Four electrons on a ring with a barrier

Four electrons (ħ = m = 1) move in the continuum on a ring of circumference 16, with −8 ≤ x ≤ 8, in the potential v(x) = χ[−0.5, 0.5], where χ is 1 on its interval and 0 elsewhere. They have the softened Coulomb repulsion w(r) = 1/√(r² + 0.0625) along the chord r = (16/π)|sin(πΔx/16)|. E is the lowest singlet without flux. What does a flux Φ of half a quantum do?

Bounds, including those on w and one-electron levels, are rounded outwards (lower ones down, upper ones up). Gaps come from the printed numbers.

The lowest one-electron levels are:
Φ | orbital | free wavenumber | energy to first order in v | certified at least
0 | 1 | 0 | 0 + 0.063 | 0.016
0 | 2, 3 | ±(1/8)π | 0.077 + 0.063 ± 0.061 | 0.078, 0.148
0 | 4, 5 | ±(1/4)π | 0.308 + 0.063 ± 0.056 | 0.313, 0.412
½ | 1, 2 | ±(1/16)π | 0.019 + 0.063 ± 0.062 | 0.019, 0.065
½ | 3, 4 | ±(3/16)π | 0.173 + 0.063 ± 0.059 | 0.176, 0.263
Dropping w gives E ≥ 2 × 0.016 + 2 × 0.078 = 0.188, and w ≥ w(16/π) ≥ 0.196 for each of six pairs raises that to 1.364.

A preliminary trial state gives E ≤ 2.29. Bazley's inequality w ≥ P[P(w + c)⁻¹P]⁻¹P − c holds for any projection P and shift c > 0. If P keeps the orbital products with energy under the cutoff 2.29 + 6c, all others stay at or above 2.29, and a finite matrix gives the bound. Projected singly, the pairs in the orbitals (1,1,2,2), even or odd under exchange, would trade means for harmonic means:
pair | number | ⟨w⟩ | 1/⟨1/(w + 0.05)⟩ − 0.05
(1,1) even | 1 | 0.666 | 0.365
(1,2) odd | 3 | 0.557 − 0.305 ≈ 0.252 | 0.235
(1,2) even | 1 | 0.557 + 0.305 ≈ 0.862 | 0.473
(2,2) even | 1 | 0.663 | 0.331
First order is about 0.188 + 0.666 + 3 × 0.252 + 0.862 + 0.663 ≈ 3.135. The cutoff 2.59 keeps 388 singlets and gives 2.234. The best trial state's main configurations in the first eight orbitals have these uncertified weights.
orbitals | energy | in that matrix's lowest state | in the best trial state
(1,1,2,2) | 2 × 0.016 + 2 × 0.078 = 0.188 | 0.2801 | 0.2478
(2,2,3,3) | 2 × 0.078 + 2 × 0.148 = 0.452 | 0.1453 | 0.1457
(1,2,3,4) | 0.016 + 0.078 + 0.148 + 0.313 = 0.555 | 0.1302 | 0.1336
(1,2,2,3) | 0.016 + 2 × 0.078 + 0.148 = 0.320 | 0.1291 | 0.1247
(1,1,4,4) | 2 × 0.016 + 2 × 0.313 = 0.658 | 0.0640 | 0.0697
(1,2,2,5) | 0.016 + 2 × 0.078 + 0.412 = 0.584 | 0.0674 | 0.0691
(1,3,4,4) | 0.016 + 0.148 + 2 × 0.313 = 0.790 | 0.0340 | 0.0372
all others | – | 0.1499 | 0.1722

Rayleigh–Ritz gives upper bounds, and gaps are relative to w's effect, 2.06.
c | cutoff | states | lower | upper | gap | time
0.05 | 2.59 | 388 | 2.234 | 2.250 | 0.78% | 0.13 s
0.3 | 4.09 | 1013 | 2.2404 | 2.2475 | 0.34% | 0.59 s
At the fixed cutoff 2.59, c = 0.0025 gives 2.234, c = 0.025 gives 2.234, c = 0.05 gives 2.234 and c = 0.055 gives 2.235. Altogether 2.2404 ≤ E ≤ 2.2475.

The same method encloses the other states.
state | bound without w | main orbitals and weight | lower | upper | minus E
lowest triplet at Φ = 0 | 0.258 | (1,1,2,3), 49% | 2.2316 | 2.2388 | [−0.0159, −0.0016]
lowest quintet at Φ = 0 | 0.555 | (1,2,3,4), 94% | 2.2860 | 2.2872 | [0.0385, 0.0468]
lowest singlet at Φ = ½ | 0.168 | (1,1,2,2), 42% | 2.2205 | 2.2286 | [−0.0270, −0.0118]
lowest triplet at Φ = ½ | 0.279 | (1,2,2,3), 33% | 2.2522 | 2.2589 | [0.0047, 0.0185]
lowest quintet at Φ = ½ | 0.523 | (1,2,3,4), 94% | 2.2598 | 2.2611 | [0.0123, 0.0207]
The flux lowers the ground state by between 0.0030 and 0.0183. The ground state is a triplet at Φ = 0 and a singlet at Φ = ½.

Other repulsions give:
w | ground state at Φ = 0 | at Φ = ½ | shift
0.1/√(r² + 0.0625) | singlet [0.4573, 0.4663] | singlet [0.4333, 0.4422] | [−0.0330, −0.0151]
0.25/√(r² + 0.0625) | singlet [0.806, 0.827] | singlet [0.779, 0.800] | [−0.048, −0.006]
0.5/√(r² + 0.0625) | singlet or triplet [1.321, 1.343] | singlet [1.297, 1.316] | [−0.046, −0.005]
1.5/√(r² + 0.0625) | triplet or singlet [3.0855, 3.0924] | singlet [3.0816, 3.0872] | [−0.0108, 0.0017]